Heat-bath dynamics of the Lifson–Roig helix–coil model

Each residue of an infinite chain is coil (c) or helical (h). A configuration's weight has a factor 3/2 for each h between two h's and 1/3 for each h that is next to a c. At rate 1 each site is redrawn given all the others. Bound the generator's gap Δ in equilibrium.

All bounds are rounded outwards (lower ones down, upper ones up), and net rates are rounded down. The percentage width comes from the printed bounds, as does the percentage after “at least”, which is rounded down.

Minus the generator is H = Σhᵢ, with projectors hᵢ = 1 − (conditional average over site i). In each context, with a dot for that site, the odds of c:h are
3:1 in cc·cc cc·ch cc·hc ch·cc ch·ch hc·cc hc·ch hc·hc
2:3 in cc·hh ch·hc hc·hh hh·cc hh·ch
4:27 in ch·hh hh·hc
8:243 in hh·hh

Path coupling gives Δ ≥ κ if a one-site difference between two copies always heals faster, by κ, than it spreads. It spreads to a neighbour at the difference of that neighbour's two flip rates. The worst contexts, one for each net rate:
context | healing rate | spreading rates at offsets −2,−1,1,2 | net
cchh·hhhh | 1 | 7/20, 77/124, 462/1255, 756/7781 | −219/502
cchh·hchc | 1 | 7/20, 77/124, 7/20, 42/155 | −367/620
cchh·hhhc | 1 | 7/20, 77/124, 462/1255, 42/155 | −0.611
ccch·hhcc | 1 | 7/20, 7/20, 77/124, 7/20 | −104/155
cchh·hhcc | 1 | 7/20, 77/124, 77/124, 7/20 | −146/155
So it fails.

H² is H plus anticommutators, and only nearby ones can be negative. They obey {hᵢ,hⱼ} ≥ −c(hᵢ + hⱼ), with c the largest canonical correlation below 1 between the two sites, given the rest. The leading cases at each distance, one for each nonzero value:
context | joint weights | c²
cc··hc | [[6,2], [2,3]] | 14²/(8·5·8·5) = 49/400
cc··hh | [[12,18], [4,27]] | 252²/(30·31·16·45) = 147/1550
ch··hc | [[12,4], [4,27]] | 308²/(16·31·16·31) = 5929/15376
ch··hh | [[24,36], [8,243]] | 5544²/(60·251·32·279) = 17787/77810
hh··hh | [[16,24], [24,729]] | 11088²/(40·753·40·753) = 213444/1575025
cc·h·cc | [[6,2], [2,3]] | 14²/(8·5·8·5) = 49/400
cc·h·hc | [[12,18], [4,27]] | 252²/(30·31·16·45) = 0.0948
cc·h·hh | [[24,162], [8,243]] | 4536²/(186·251·32·405) = 0.0340
ch·h·hc | [[8,12], [12,81]] | 504²/(20·93·20·93) = 0.0734
ch·h·hh | [[16,108], [24,729]] | 9072²/(124·753·40·837) = 0.0263
hh·h·hh | [[32,216], [216,6561]] | 163296²/(248·6777·248·6777) = 0.00944
So c ≤ 77/124 and 0.35 at distances 1 and 2: H² ≥ (1 − 2Σc)H has coefficient −0.942 and fails.

The transfer matrix on cc, ch, hc, hh is [[6,6,0,0], [0,0,2,2], [6,6,0,0], [0,0,2,9]]/6. From x(18x³ − 45x² + 21x + 7) = 0 its top eigenvalue is 1.650, with left vector (1, 1, 0.6502, 2.219) and right (1, 0.6502, 1, 2.219). Unrounded, these give P(ccc) = 0.0839, P(cch) = 0.0545, P(chc) = 0.0280, P(chh) = 0.0620, P(hcc) = 0.0545, P(hch) = 0.0355, P(hhc) = 0.0620, P(hhh) = 0.620, which add up to 1 before rounding.

Upper bounds. A test function Σₓe^(ikx)uₓ gives Δ ≤ f/S, its Dirichlet form over its variance, per site. Below, [w] is 1 where the string w occurs and 0 elsewhere. For u = [c] at k = 0, f sums probability × rate × |change|² over one direction of each move that contributes: c(h→c)c 0.0280 × 3/4 × 1; c(h→c)hc 0.00565 × 3/4 × 1; c(h→c)hh 0.0564 × 2/5 × 1; ch(h→c)c 0.00565 × 3/4 × 1; ch(h→c)hc 0.00513 × 2/5 × 1; ch(h→c)hh 0.0513 × 4/31 × 1; hh(h→c)c 0.0564 × 2/5 × 1; hh(h→c)hc 0.0513 × 4/31 × 1; hh(h→c)hh 0.512 × 8/251 × 1. S is the Fourier sum of the covariances at all distances, and both come from unrounded values. The best few distinct bounds from each length of string, with k the best multiple of π/2 or π/3 for each u:
u | mean | covariance at distance 0, 1, … | k | S | f | Δ ≤
[c] | 0.228 | 0.176, 0.0862, 0.0597 | 0 | 0.686 | 0.106 | 0.155
[cc] | 0.138 | 0.119, 0.0647, 0.0317 | 0 | 0.4357 | 0.1375 | 0.316
[hh] | 0.682 | 0.217, 0.155, 0.0986 | 0 | 1.09 | 0.180 | 0.166
[ccc] | 0.0839 | 0.0768, 0.0438, 0.0238 | 0 | 0.281 | 0.145 | 0.517
[hhh] | 0.620 | 0.236, 0.179, 0.128 | 0 | 1.315 | 0.2469 | 0.188
[hhhh] | 0.563 | 0.246, 0.195, 0.148, 0.106 | 0 | 1.53 | 0.331 | 0.217
Optimizing u on 3, 4, 5, 7, 9 sites (4, 8, 16, 64, 256 parameters, 0.6 s) gives Δ ≤ 0.1471, 0.1468, 0.1464, 0.1462, 0.1461 at k = 0.

Lower bounds. Let εₘ be the least nonzero level of m consecutive terms with the worst fixed boundary. Terms more than 2 apart commute, so their products are ≥ 0, and ‖h‖ ≤ 1. Squaring the block and adding its translates, as Knabe did, then gives Δ ≥ (mεₘ − 2²)/(m − 2), which no length below makes positive. A semidefinite program also finds a γ for which H² − γH splits into positive m-term pieces and positive distant products, so Δ ≥ γ.
m | largest matrix | εₘ ≥ | that boundary | unknowns in the program | γ | seconds
3 | 8 | 0.3143 | ch…hc | 96 | 0.127 | 0.08
4 | 16 | 0.2603 | ch…hc | 448 | 0.133 | 0.2
5 | 32 | 0.2322 | ch…hc | 1920 | 0.1386 | 2
6 | 64 | 0.2135 | ch…hc | – | not run | 0.02
7 | 128 | 0.2006 | ch…hc | – | not run | 0.1
8 | 256 | 0.1912 | ch…hc | – | not run | 0.5

So 0.1386 ≤ Δ ≤ 0.1461, a width of 5.1% of the upper bound. The level ε₈ exceeds Δ by at least 30%.